Temple and Schur bounds for Cr₃V₂ as a 5-site fragment of the face-centred cubic lattice

Sites 1, 3, 4 are Cr³⁺ (s = 3/2); sites 2, 5 are V⁴⁺ (s = 1/2). H = Σ J Sᵢ·Sⱼ over 5 bonds (model values, cm⁻¹):
J = 12 on 1–3, 1–4, 2–4, 3–4
J = 10 on 4–5
Bound E(S), the lowest energy of total spin S, and find the ground state's spin.

Bounds are rounded outwards (lower ones down, upper ones up), and the squared elements w and the terms of Schur's sum are rounded up. Errors and differences come from the printed numbers.

With S(…) summing spins, H is H₀ = 12 S₁·S₃ + 12 S(1,2,3,5)·S₄ plus V = −2 S₄·S₅. If S(1,3), S(1,3,5) and S(1,2,3,5) have spins a, b and c, H₀ has Kambe's levels ε = 6 a(a+1) − 6 c(c+1) + 6 S(S+1) − 67.5. Also −2 S₄·S₅ ≥ −2×(3/2)×(1/2) = −1.5.

By Weyl, a sector's nth level is at least its nth ε − 1.5; ρ is this bound for n = 2. Its first Kambe state has ⟨H⟩ = η ≥ E, where each bond of V adds J × projection factors × the dot product of the groups it joins. V's squared elements w to other states follow from 6j symbols, and only nonzero ones are listed. Temple gives E ≥ η − Σw/(ρ − η) if η < ρ. The Schur complement gives E ≥ L if L < ρ and Σ w/(ε − 1.5 − L) ≤ η − L.

S = 1/2, 8 multiplets: (a, b, c) = (1, 3/2, 2) at ε = −87, (0, 1/2, 1) at −75, (1, 1/2, 1) at −63, (1, 3/2, 1) at −63, …
  η = −87 − 2×(1/4)×(−9/2) = −84.75, and ρ = −76.5.
  To (1, 1/2, 1) at −63: w = 2²×5/24 < 0.83334
  To (1, 3/2, 1) at −63: w = 2²×5/192 < 0.10417
  Temple: E ≥ −84.75 − 0.93751/8.25 ≥ −84.8637.
  Schur: L = −84.7962 works, as 0.83334/20.2962 + 0.10417/20.2962 ≤ 0.041059 + 0.005133 = 0.046192 ≤ 0.0462.

S = 3/2, 13 multiplets: (a, b, c) = (2, 5/2, 3) at ε = −81, (1, 3/2, 2) at −69, (0, 1/2, 1) at −57, (0, 1/2, 0) at −45, …
  η = −81 − 2×(1/6)×(−6) = −79, and ρ = −70.5.
  To (2, 3/2, 2) at −45: w = 2²×21/50 = 1.68
  To (2, 5/2, 2) at −45: w = 2²×7/400 = 0.07
  Temple: E ≥ −79 − 1.75/8.5 ≥ −79.2059.
  Schur: L = −79.0538 works, as 1.68/32.5538 + 0.07/32.5538 ≤ 0.05161 + 0.00216 = 0.05377 ≤ 0.0538.

Diagonalization certifies −84.795631 ≤ E(1/2) ≤ −84.795630. Errors from that upper end, relative to η − E ≈ −84.75 + 84.79563 = 0.04563, with Schur and Ritz keeping the lowest Kambe states exactly:
  Weyl: ≥ −88.5 (8118%)
  Temple: ≥ −84.8637 (149%)
  1 to 2 states: ≥ −84.7962 (1.2%), ≤ −84.75 (100%)
  6 states: ≥ −84.795631 (<0.01%), ≤ −84.795630 (<0.01%)
Second-order perturbation theory, −84.75 − 0.83334/24 − 0.10417/24 ≈ −84.7891, is too high by 14% of η − E.

For other spins Weyl gives E(5/2) ≥ −64.5 from (3, 7/2, 4), E(7/2) ≥ −22.5 from (3, 7/2, 4), E(9/2) ≥ 31.5 from (3, 7/2, 4), and no less for the rest. So S = 1/2 is lowest, by between −79.0538 + 84.79563 = 5.74183 and −79 + 84.795631 = 5.795631 cm⁻¹.